Ising model on the NbO net, with J₁, J₃, J₄, J₄′ and h

The infinite NbO net consists of the integer points (x, y, z) with one or two odd coordinates, with metric R² = x² + y² + z². Each site has a spin σ = ±1, and H = Σ J σᵢσⱼ − Σ h σᵢ, counting each pair once, with couplings labelled by symmetry class.

class | R² | example | pairs per site
1 | 1 | (1,0,0) to (1,1,0) | 2
3 | 3 | (1,1,0) to (0,0,1) | 4
4 | 4 | (0,1,0) to (2,1,0), a site at its midpoint | 2
4′ | 4 | (−1,0,0) to (1,0,0), no site at its midpoint | 1

Bound the ground-state energy per site, E₀, for (J₁, J₃, J₄, J₄′, h) = (4, 1, 1, −1, 21), (−5, 1, 2, 5, 4), (5, 1, 3, 2, 11), (2, 1, 1, 1, 18), (5, 2, −2, 1, 35) and (−2, 1, 2, 1, 11).

With spatial averages M = ⟨σ⟩ and C = ⟨σᵢσⱼ⟩, the energy per site is E = 2J₁C₁ + 4J₃C₃ + 2J₄C₄ + J₄′C₄′ − hM. An inequality that holds in every state of a small cluster can be averaged over all the cluster's symmetry images. That makes it a linear constraint on these moments in any configuration, periodic or not. Below, a, b, c, … are the values on a cluster's sites, in order, and brackets give the classes of their pairs. Each step adds a constraint that the last optimum violates, and minimizes E again. The steps were picked from a wider search, with the final certificate known.

For (4, 1, 1, −1, 21), E = −21M + 8C₁ + 4C₃ + 2C₄ − C₄′. Term by term, E ≥ −36 at the moments (M, C₁, C₃, C₄, C₄′) = (1, −1, −1, −1, 1).
On the pair a (1,0,0), b (1,1,0) [in class 1], L₁ = ⟨(1−a)(1−b)⟩ = 1 − 2M + C₁ ≥ 0. It was −2 at the last optimum; now linear programming gives E ≥ −20 at (1, 1, −1, −1, 1).
On (1,1,0), (0,0,1) [in class 3], L₂ = ⟨(1−a)(1−b)⟩ = 1 − 2M + C₃ ≥ 0. It was −2; now E ≥ −15 at (0, −1, −1, −1, 1).
On the straight row a (0,1,0), b (1,1,0), c (2,1,0) [ab, bc in class 1; ac in 4], ⟨(a+b+c)²⟩ = 3 + 4C₁ + 2C₄ ≥ 1, as the sum is odd, so L₃ = 1 + 2C₁ + C₄ ≥ 0. It was −2; now E ≥ −27/2 at (1/2, 0, 0, −1, 1).
On (0,1,0), (2,1,0) [in class 4], L₄ = ⟨(1−a)(1−b)⟩ = 1 − 2M + C₄ ≥ 0. It was −1; now E ≥ −38/3 at (1/3, −1/3, −1/3, −1/3, 1).
On the tetrahedron a (1,−1,0), b (1,1,0), c (0,0,1), d (2,0,1) [ac, ad, bc, bd in 3; ab, cd in 4], ⟨(a+b+c+d−1)²⟩ = 5 − 8M + 8C₃ + 4C₄ ≥ 1, so L₅ = 1 − 2M + 2C₃ + C₄ ≥ 0. It was −2/3; now E ≥ −23/2 at (1/2, 0, 0, 0, 1).
The certificate is E + 23/2 = 8L₁ + (1/2)L₂ + (1/4)L₄ + (7/4)L₅ + (1 − C₄′), in which no term is negative. From above, a search of periodic cells suggests σ = −1 only at (1,0,0), (3,0,0), (0,1,0), (0,3,0), (0,0,1), (0,0,3), with periods (2,2,2), (2,−2,2), (−2,2,2) (24-site cell). Per cell 24 of 48, 48 of 96, 24 of 48 and 0 of 24 pairs are antiparallel, which matches the optimum, so E₀ = −23/2.
Relative to the ordering energy (a uniformly random configuration’s energy minus this one’s), 23/2, the gap went 213%, 74%, 30%, 17%, 10%, 0, and dropping one constraint reopens it to 109% (L₁), 4.3% (L₂), 4.3% (L₄) or 10% (L₅). For general couplings the multipliers are 2J₁ on L₁, (h − 4J₁ − 4J₄)/2 on L₂, (4J₄ + h − 4J₁ − 8J₃)/4 on L₄, (4J₁ + 8J₃ + 4J₄ − h)/4 on L₅ and −J₄′ on (1 − C₄′). Varying h alone, the proof holds for 20 ≤ h ≤ 28. Below 20 the structure is beaten by σ = −1 only where x + y + z ≡ 0 mod 2 (6-site cell), with moments (0, −1, −1, 1, 1). Above 28 it is beaten by σ = +1 everywhere, with moments (1, 1, 1, 1, 1).

For (−5, 1, 2, 5, 4), E = −4M − 10C₁ + 4C₃ + 4C₄ + 5C₄′. With L₁ to L₅, E ≥ −19 at (0, 1, 0, −1, −1).
On the sites of L₃, (a−b+c)² ≥ 1 gives L₆ = 1 − 2C₁ + C₄ ≥ 0. It was −2; now E ≥ −15 at (0, 1, −1, 1, −1).
On (−1,0,0), (1,0,0), (0,1,1) [ac, bc in 3; ab in 4′], (a+b+c)² ≥ 1 gives L₇ = 1 + 2C₃ + C₄′ ≥ 0. It was −2; now E ≥ −13 at (1/2, 1, 0, 1, −1).
On (−1,0,0), (1,0,0) [in class 4′], L₈ = ⟨(1−a)(1−b)⟩ = 1 − 2M + C₄′ ≥ 0. It was −1; now E ≥ −11 at (0, 1, 0, 1, −1).
On the rectangle a (1,0,0), b (1,1,0), c (−1,1,0), d (−1,0,0) [ab, cd in 1; bc in 4; da in 4′], one of a = b, b = c, c = d, d ≠ a must fail. Their failure rates obey 2(1 − C₁)/2 + (1 − C₄)/2 + (1 + C₄′)/2 ≥ 1, or L₉ = 2 − 2C₁ − C₄ + C₄′ ≥ 0. It was −2; now E ≥ −10 at (0, 1/2, 0, 0, −1).
The certificate is E + 10 = (9/2)L₆ + 2L₇ + 2L₈ + (1/2)L₉ + (1/2)(1 + C₄′). Take σ = −1 only at (1,0,0), (0,1,0), (1,1,0), (1,2,0), (1,3,0), (0,0,1), (1,0,1), (2,0,1), (3,0,1), (0,1,1), (0,1,2), (0,1,3), with periods (2,2,2), (2,−2,2), (−2,2,2) (24-site cell). Per cell 12 of 48, 48 of 96, 24 of 48 and 24 of 24 pairs are antiparallel, which matches the optimum, so E₀ = −10.
Relative to the ordering energy, 10, the gap went 90%, 50%, 30%, 10%, 0, and dropping one constraint reopens it to 90% (L₆), 20% (L₇), 20% (L₈) or 10% (L₉). As C₄ = (1/2)L₆ − (1/2)L₉ + (1/2)(1 + C₄′), any configuration within ε of E₀ has −ε ≤ C₄ ≤ ε.

For (5, 1, 3, 2, 11), E = −11M + 10C₁ + 4C₃ + 6C₄ + 2C₄′. With L₁ to L₉, E ≥ −39/4 at (1/4, −1/2, −1/4, 0, −1/2).
On the tetrahedron a (−1,0,0), b (1,0,0), c (0,−1,1), d (0,1,1) [ac, ad, bc, bd in 3; cd in 4; ab in 4′], ⟨(a+b+c+d−1)²⟩ = 5 − 8M + 8C₃ + 2C₄ + 2C₄′ ≥ 1, so L₁₀ = 2 − 4M + 4C₃ + C₄ + C₄′ ≥ 0. It was −1/2; now E ≥ −29/3 at (1/3, −1/3, 0, −1/3, −1/3).
The certificate is E + 29/3 = (5/3)L₁ + (25/6)L₃ + (5/3)L₅ + (11/6)L₈ + (1/6)L₁₀. Take σ = −1 only where x + y + z ≡ 0 mod 3 (9-site cell). Per cell 12 of 18, 18 of 36, 12 of 18 and 6 of 9 pairs are antiparallel, which matches the optimum, so E₀ = −29/3.
Relative to the ordering energy, 29/3, the gap went 0.86%, 0, and dropping one constraint reopens it to 8.6% (L₁), 86% (L₃), 6.9% (L₈) or 0.86% (L₁₀). Dropping just L₅ costs nothing. The simpler choice of σ = −1 only where x + y + z ≡ 0 mod 2 (6-site cell) has moments (0, −1, −1, 1, 1), so the certificate's nonzero term is L₈ = 2, and it lies (11/6)·2 = 11/3 above the lower bound.

For (2, 1, 1, 1, 18), E = −18M + 4C₁ + 4C₃ + 2C₄ + C₄′. With L₁ to L₁₀, E ≥ −9 at (1/2, 0, 0, 0, 0).
The certificate is E + 9 = 4L₁ + 2L₂ + L₄ + L₅ + L₈. Take σ = −1 only where x + y + z ≡ 0 mod 4 (12-site cell). Per cell 12 of 24, 24 of 48, 12 of 24 and 6 of 12 pairs are antiparallel, which matches the optimum, so E₀ = −9.
Relative to the ordering energy, 9, dropping one constraint reopens the gap to 67% (L₁), 22% (L₂), 7.4% (L₄) or 7.4% (L₈). Dropping just L₅ costs nothing. For general couplings the multipliers are 2J₁ on L₁, (h − 4J₁ − 4J₄ − 2J₄′)/2 on L₂, (4J₄ + h − 4J₁ − 8J₃ − 2J₄′)/4 on L₄, (4J₁ + 8J₃ + 4J₄ + 2J₄′ − h)/4 on L₅ and J₄′ on L₈. Varying h alone, the proof holds for 14 ≤ h ≤ 22. Below 14 the structure is beaten by σ = −1 only where x + y + z ≡ 0 mod 3 (9-site cell), with moments (1/3, −1/3, 0, −1/3, −1/3). Above 22 it is beaten by σ = +1 everywhere, with moments (1, 1, 1, 1, 1).

For (5, 2, −2, 1, 35), E = −35M + 10C₁ + 8C₃ − 4C₄ + C₄′. With L₁ to L₁₀, E ≥ −22 at (1/3, −1/3, −1/3, 1, −1/3).
On (1,0,0), (1,2,0), (1,0,1) [ac in 1; ab in 4; bc in a further class 5, with R² = 5], (a−b+c)² ≥ 1 gives 1 + C₁ − C₄ − C₅ ≥ 0. On (1,0,0), (1,2,0), (−1,0,1) [ab in 4; ac in 5; bc in a further class 8, with R² = 9], (a−b+c)² ≥ 1 gives 1 − C₄ + C₅ − C₈ ≥ 0. On the tetrahedron a (−1,0,0), b (1,0,0), c (1,0,1), d (1,2,1) [bc in 1; ab, cd in 4′; ac, bd in 5; ad in 8], ⟨(a+b+c+d−1)²⟩ = 5 − 8M + 2C₁ + 4C₄′ + 4C₅ + 2C₈ ≥ 1, so 2 − 4M + C₁ + 2C₄′ + 2C₅ + C₈ ≥ 0. Adding these three with weights 3, 1 and 1 cancels C₅ and C₈ and leaves 6 − 4M + 4C₁ − 4C₄ + 2C₄′ ≥ 0, or L₁₁ = 3 − 2M + 2C₁ − 2C₄ + C₄′ ≥ 0. It was −2/3; now E ≥ −43/2 at (1/2, 0, 0, 1, 0).
The certificate is E + 43/2 = (17/2)L₁ + 8L₂ + (1/4)L₈ + (3/4)L₁₁ + (5/2)(1 − C₄). Take σ = −1 only at (1,0,0), (0,1,0), (2,1,0), (1,2,0), (0,0,1), (2,0,1), (0,2,1), (2,2,1), (1,0,2), (0,1,2), (2,1,2), (1,2,2), with periods (4,0,0), (0,4,0), (0,0,4) (48-site cell). Per cell 48 of 96, 96 of 192, 0 of 96 and 24 of 48 pairs are antiparallel, which matches the optimum, so E₀ = −43/2.
Relative to the ordering energy, 43/2, the gap went 2.3%, 0, and dropping one constraint reopens it to 43% (L₁), 30% (L₂), 0.78% (L₈) or 2.3% (L₁₁). The simpler choice of σ = −1 only where x + y + z ≡ 0 mod 2 (6-site cell) has moments (0, −1, −1, 1, 1), so the certificate's nonzero term is L₈ = 2, and it lies (1/4)·2 = 1/2 above the lower bound.

For (−2, 1, 2, 1, 11), E = −11M − 4C₁ + 4C₃ + 4C₄ + C₄′. With L₁ to L₁₁, E ≥ −15/2 at (1/2, 1/2, 0, 0, 0).
On a (1,0,0), b (0,1,0), c (1,1,0), d (2,1,0), e (1,0,1), add these lines, whose means follow the arrows:
  3c − a − 2e − 3(b + d) → −6M
  −ac − 3(bc + cd) → −7C₁
  2(be + de) → 4C₃
  3bd → 3C₄
  ab + ad − 2ce → 0, in a further class 2, with R² = 2
Over 2⁵ states the least sum is −6, so L₁₂ = 6 − 6M − 7C₁ + 4C₃ + 3C₄ ≥ 0. It was −1/2; now E ≥ −101/14 at (1/2, 3/7, 0, 0, 0).
On a (0,0,−1), b (−1,−1,0), c (0,−1,0), d (1,−1,0), e (−1,0,0), f (1,0,0), g (−1,1,0), k (0,1,0), l (1,1,0), m (0,0,1), add:
  −8(b + d + g + l) − 11(a + m) → −54M
  −3(bc + be + cd + df + eg + fl + gk + kl) → −24C₁
  4(ab + ad + ag + al + bm + dm + gm + lm) → 32C₃
  3(bd + bg + dl + gl) → 12C₄
  3am + 2(ck + ef) → 7C₄′
  2(ce + cf + ek + fk) − (ac + ae + af + ak + cm + em + fm + km) → 0, in class 2
Over 2¹⁰ states the least sum is −35, so L₁₃ = 35 − 54M − 24C₁ + 32C₃ + 12C₄ + 7C₄′ ≥ 0. It was −16/7; now E ≥ −7 at (1/2, 1/2, 1/8, 0, 0).
The certificate is E + 7 = 2L₄ + (1/2)L₆ + (1/8)L₈ + (1/8)L₁₃. Take σ = −1 only at (1,0,0), (0,1,0), (1,1,0), (2,3,0), (3,3,0), (3,4,0), (0,0,1), (1,0,1), (0,1,1), (2,3,1), (2,4,1), (3,4,1), (0,−1,3), (2,1,3), (2,2,3), (3,2,3), (0,4,3), (1,4,3), (0,−1,4), (1,−1,4), (2,1,4), (3,1,4), (3,2,4), (1,4,4), with periods (4,0,0), (0,6,0), (0,0,6) (108-site cell). Per cell 48 of 216, 168 of 432, 96 of 216 and 48 of 108 pairs are antiparallel, and the moments are (5/9, 5/9, 2/9, 1/9, 1/9), so −7 ≤ E₀ ≤ −62/9. The gap, (1/8)·(8/9) = 1/9, comes from L₁₃ = 8/9. The search did not close it.
Relative to the ordering energy, 62/9, the gap went 8.9%, 4.7%, 1.6%, and dropping one constraint widens it to 21% (L₄), 2.6% (L₆), 3.4% (L₈) or 4.7% (L₁₃). The simpler choice of σ = −1 only at (0,1,0), (0,0,1), (0,1,3), with periods (2,2,0), (2,0,2), (0,2,2) (12-site cell) has moments (1/2, 1/3, 0, 0, 0), so the certificate's nonzero term is L₆ = 1/3, and it lies (1/2)·(1/3) = 1/6 above the lower bound.

The searches whose results were kept took 2 s.